One biased qubit and two modes with longitudinal and quadrature coupling

With Pauli matrices X, Y, Z and untruncated oscillators a and b, in units of a's quantum,
H = 0.1X + 0.25Z + a†a + 0.5b†b + 0.6Z(a + a†) + [0.8iYb† + h.c.].
Bound the ground energy E from below, by sums of squares and by constraints on the ground state's moments.

Bounds are rounded outwards (lower ones down, upper ones up). Gaps and percentages come from the printed numbers, unless stated otherwise.

H is real. A Ritz state with up to 16 quanta gives E ≤ −1.37301, which is S ≈ 1.10 below the uncoupled level at −0.269. Dropping the squares A†A with A = 0.6Z + a and 0.5A†A with A = 1.6iY + b leaves −1.64 + 0.1X + 0.25Z, so E ≥ −1.9093, a gap of 0.49 S.

Any other squares A†A may be dropped too, if what remains acts on the qubit alone. Letting A combine a, a†, b, b† and qubit operators of the same symmetry gives −1.7197, closing 35% of that gap. Further terms in A, the best pair first, with the runners-up in brackets:
Xb and Xb†: −1.4572, 84% closed (in their place, the pair with Xa would reach about −1.4600 and that with iYa −1.6667).
iYb and iYb†: −1.4124, 93% closed (in their place, the pair with Zb would reach about −1.4211 and that with Za −1.4549).

Pruned and rounded, such a certificate is H = R + Σ Qᵢⱼvᵢ†vⱼ, with Q positive semidefinite and given by its lower triangle:
v = (1, iY, Z, a, a†, Xb, Xb†, iYb, iYb†),
Q = [0.078; 0.025, 0.011; 0.136, 0.05, 1.257; −0.029, 0.01, 0.371, 0.951; 0.029, 0.01, 0.229, 0, 0.049; −0.061, −0.014, −0.669, −0.01, −0.135, 0.428; 0.021, 0.014, 0.095, 0.135, 0.01, −0.004, 0.039; −0.028, −0.006, 0.016, 0.006, 0.005, −0.011, 0.001, 0.025; 0.008, 0.006, 0.024, 0.005, 0.006, −0.001, 0.011, 0.004, 0.008].
Expanding reproduces H's terms with oscillators, for example:
Za: 0.371 + 0.229 = 0.6
iYb: −0.028 − 0.008 − 0.669 − 0.095 = −0.8
a†a: 0.951 + 0.049 = 1
b†b: 0.428 + 0.039 + 0.025 + 0.008 = 0.5
a: −0.029 + 0.029 = 0
b: −0.006 + 0.006 = 0
iYa: −0.01 + 0.01 = 0
Xb: −0.061 + 0.021 + 0.016 + 0.024 = 0
Zb: 0.014 − 0.014 = 0
b²: −0.004 + 0.004 = 0
What remains is R = −1.442, so E ≥ −1.442. This short version closes 87% of the first gap.

Allowing every A that is linear in the oscillators is the same as minimizing ⟨H⟩ over moments of degree 2 with all ⟨A†A⟩ ≥ 0, and gives −1.4112. An eigenstate also has ⟨[H, O]⟩ = 0, which that optimum violates. Of the most violated cases, these four gain most, with shares from unrounded bounds:
[H, iYb] = 0.8 + 0.5Xb − 0.5iYb − 0.2Zb + 1.2(Xab + Xa†b) has the mean −0.14. Imposed alone, it closes 43% of what is left.
[H, Za] = −0.6 − 0.2iYa − Za + 1.6(Xab − Xb†a) has the mean 0.030. Imposed alone, it closes under 1% of what is left.
[H, Xb] = 0.8Z − 0.5Xb + 0.5iYb + 1.2i(Yab + Ya†b) − 1.6(Zb² − Zb†b) has the mean −0.059. Imposed alone, it closes under 1% of what is left.
[H, Zb] = −0.8X − 0.2iYb − 0.5Zb + 1.6(Xb² − Xb†b) has the mean 0.037. Imposed alone, it closes under 1% of what is left.
A ground state has ⟨O†[H, O]⟩ ≥ 0 as well, since O cannot lower its energy. The cases that limit the fourth moments are
O = a²: ⟨1.2Za†²a + 2a†²a²⟩ ≤ 0.
O = ab: ⟨0.8iYa†b†a + 0.6Za†b†b + 1.5a†b†ab⟩ ≤ 0.
O = b²: ⟨1.6iYb†²b + b†²b²⟩ ≤ 0.

In the table O runs over the products whose commutator fits the degree, and ⟨Oᵢ†[H, Oⱼ]⟩ is a positive matrix.
constraints | moments | lower bound | gap/S | time
degree 2: squares | 32 | −1.4112 | 0.035 | 10 ms
and [H, O] | 32 | −1.3835 | 0.0095 | 10 ms
and O†[H, O] | 32 | −1.3835 | 0.0095 | 20 ms
degree 4: squares alone | 145 | −1.4112 | 0.035 | 80 ms
and O†[H, O] for O = a², ab, b² | 145 | −1.3798 | 0.0062 | 50 ms
and [H, O] | 145 | −1.3751 | 0.0019 | 60 ms
and O†[H, O] | 145 | −1.37327 | 2.4e-4 | 0.1 s
Squares of degree 4 alone gain nothing, as their quartic terms cannot cancel. The solver's residuals are bounded with the ground state's ‖aᵏψ‖ ≤ 0.6ᵏ and ‖bᵏψ‖ ≤ 1.6ᵏ, which follow from taking those powers for O. Maximizing ⟨H⟩ under the last row's constraints gives E ≤ −1.3684 with no trial state.

With ⟨H⟩ held below the Ritz bound, the sixth row encloses these moments of the equal mixture of ground states:
moment | first row's optimum (uncertified) | proved
⟨X⟩ | −0.062 | [−0.06, −0.04]
⟨Z⟩ | −0.237 | [−0.20, −0.16]
⟨Za⟩ | −0.170 | [−0.15, −0.13]
⟨iYb⟩ | 1.439 | [1.41, 1.47]
⟨a²⟩ | 0.102 | [0.081, 0.090]
⟨a†a⟩ | 0.054 | [0.029, 0.038]
⟨b†b⟩ | 2.214 | [2.18, 2.31]